Pairing of 21 active spin-½ fermions in an evenly spaced ladder of 10-fold levels: quasi-spin bounds

The model keeps six levels at ε = 0, 1, 2, 3, 4, 5 (in model units), with room for 5, 5, 5, 5, 5, 5 time-reversed pairs. Of the 21 spin-½ fermions, one in level 3 stays unpaired (seniority 1), and its fixed energy 2 is left out. With p_j pairs in level j, and S₊ = Σ S_j₊ creating a pair in any state,
H = 2 p₂ + 4 p₃ + 6 p₄ + 8 p₅ + 10 p₆ − G S₊S₋, G = 0.08.
Bound the lowest energy E in this sector.

Bounds are rounded outwards (lower ones down, upper ones up), and the terms that go into them to the safe side. Gaps come from the printed numbers, unless stated otherwise.

Blocking leaves Ω = 5, 5, 4, 5, 5, 5 places for 10 pairs. The levels are quasi-spins 5/2, 5/2, 2, 5/2, 5/2, 5/2, with S_j₊S_j₋ = p_j(Ω_j − p_j + 1). The Fermi sea p = (5, 5, 0, 0, 0, 0) gives E ≤ 10 − 0.08·(5·1 + 5·1) = 9.2. The total quasi-spin is ≤ 29/2, so its Casimir gives S₊S₋ ≤ 10·20 = 200 and E ≥ 10 − 0.08·200 = −6. The state φ that attains 200 fills each level to 10/29, and has energy (10/29)·146 − 16 ≤ 34.345.

Schur complement. The state φ draws 10 of 29 places without replacement, so its energy variance is (10·19/28)·[1084/29 − (146/29)²] ≤ 81.6545. Orthogonal to φ the quasi-spin is ≤ 27/2, so S₊S₋ ≤ 9·19 and H ≥ 10 − 0.08·171 = −3.68. With φ's energy rounded down, the lower root of (34.3448 − E)(−3.68 − E) = 81.6545 gives E ≥ −5.719.

Cauchy–Schwarz. With weights w = 0.255, 0.323, 0.191, 0.109, 0.07, 0.052 of sum 1, S₊S₋ ≤ Σ S_j₊S_j₋/w_j, so H ≥ Σ f_j(p_j) with convex f_j:
f₁ = −(0.08/0.255) p(6 − p), increments −1.569, −0.941, −0.314, 0.314, 0.941
f₂ = 2 p − (0.08/0.323) p(6 − p), increments 0.762, 1.257, 1.752, 2.248, 2.743
f₃ = 4 p − (0.08/0.191) p(5 − p), increments 2.325, 3.162, 4.000, 4.838
f₄ = 6 p − (0.08/0.109) p(6 − p), increments 2.330, 3.798, 5.266, 6.734, 8.202
f₅ = 8 p − (0.08/0.07) p(6 − p), increments 2.286, 4.571, 6.857, 9.143, 11.429
f₆ = 10 p − (0.08/0.052) p(6 − p), increments 2.308, 5.385, 8.462, 11.538, 14.615
The 10 smallest increments end at 2.286 (next: 2.308) and give p = (5, 4, 0, 0, 1, 0), so E ≥ −1.5687 + 6.0185 + 0 + 0 + 2.2857 + 0 ≥ 6.735.

Barta. No off-diagonal element of H is positive, so E is at least the least local energy Hψ/ψ of any ψ > 0. With the amplitude Π x_j^p_j on each placement of the 10 pairs, Hψ/ψ = Σ 2ε_j p_j − G[10 + (Σ p_j/x_j)(Σ (Ω_j − p_j) x_j)]. For x = 1, 0.8945, 0.2288, 0.1671, 0.1234, 0.09752, the five lowest of the 2,121 fillings p and the highest are
(0, 0, 4, 5, 1, 0): 54 − 0.08·(10 + 55.5085·10.4537) ≥ 6.778
(5, 5, 0, 0, 0, 0): 10 − 0.08·(10 + 10.5898·2.8553) ≥ 6.781
(5, 1, 4, 0, 0, 0): 18 − 0.08·(10 + 23.6005·5.5181) ≥ 6.781
(0, 0, 4, 0, 5, 1): 66 − 0.08·(10 + 68.2555·10.69808) ≥ 6.783
(0, 0, 4, 0, 1, 5): 74 − 0.08·(10 + 76.8578·10.8016) ≥ 6.785
(0, 5, 0, 0, 0, 5): 60 − 0.08·(10 + 56.8613·7.3677) ≥ 25.685
So E ≥ 6.778.

Pair vibrations (RPA). Close the lowest two levels, with ten pairs and energy 10. Let b = S_j₋/√Ω_j above and S_j₊/√Ω_j below. Then b†b is at most the number of excitations and [b, b†] ≤ 1, so Bogoliubov's sum of squares for true bosons, if stable, still bounds H from below. Give the bosons the coupling 0.071, and bound the other 0.009 of G by the Casimir. The modes solve
5/z + 5/(z − 2) + 4/(4 − z) + 5/(6 − z) + 5/(8 − z) + 5/(10 − z) = 1/0.071.
At z = 2.9644 the left side is at most 1.686682 + 5.184571 + 3.862496 + 1.647121 + 0.992931 + 0.710672 < 1/0.071, so this chemical potential is stable, and the roots below that are ≤ 0.3579 and 2.9644. Their shifts from the closed levels give the zero-point energy, so E ≥ 10 − (0.3579 − 0) − (2.9644 − 2) − 0.009·200 ≥ 6.877.

The projected BCS state (S₁₊ + 0.51 S₂₊ + 0.053 S₃₊ + 0.025 S₄₊ + 0.016 S₅₊ + 0.012 S₆₊)¹⁰|blocked⟩/10! has a squared norm of about 0.00170, the t¹⁰ coefficient of (1 + t)⁵ (1 + 0.2601 t)⁵ (1 + 0.002809 t)⁴ (1 + 0.000625 t)⁵ (1 + 0.000256 t)⁵ (1 + 0.000144 t)⁵. It has ⟨p⟩ ≈ 4.93, 4.75, 0.219, 0.0622, 0.0256, 0.0144 and, from unrounded values, Σ 2ε_j⟨p_j⟩ ≤ 11.08927 and ⟨S₊S₋⟩ ≥ 29.88443, so E ≤ 11.08927 − 0.08·29.88443 ≤ 8.6986. Barta's least and greatest local energies Hψ/ψ for a converged ψ > 0 (2,121 components, 60 ms) give 8.6573 ≤ E ≤ 8.6574, with ⟨p⟩ ≈ 4.93, 4.70, 0.253, 0.0726, 0.0311, 0.0172. That upper bound is a gain of 0.5426 on the sea, of which this projected state misses 7.6%.

The column G = 0.08 gives the gap from each lower bound above to 8.6574, as a share of that gain. The other two use their own gains, and retuned, unrounded bounds.
method | G = 0.02 | G = 0.08 | G = 0.32 | time
Casimir | 21636% | 2701% | 109% | <1 ms
Schur | 29514% | 2650% | 86% | <1 ms
Cauchy–Schwarz | 1294% | 354% | 47% | 60 ms
Barta | 729% | 346% | 10% | 60 ms
bosons | 1.5% | 328% | 65% | 0.1 s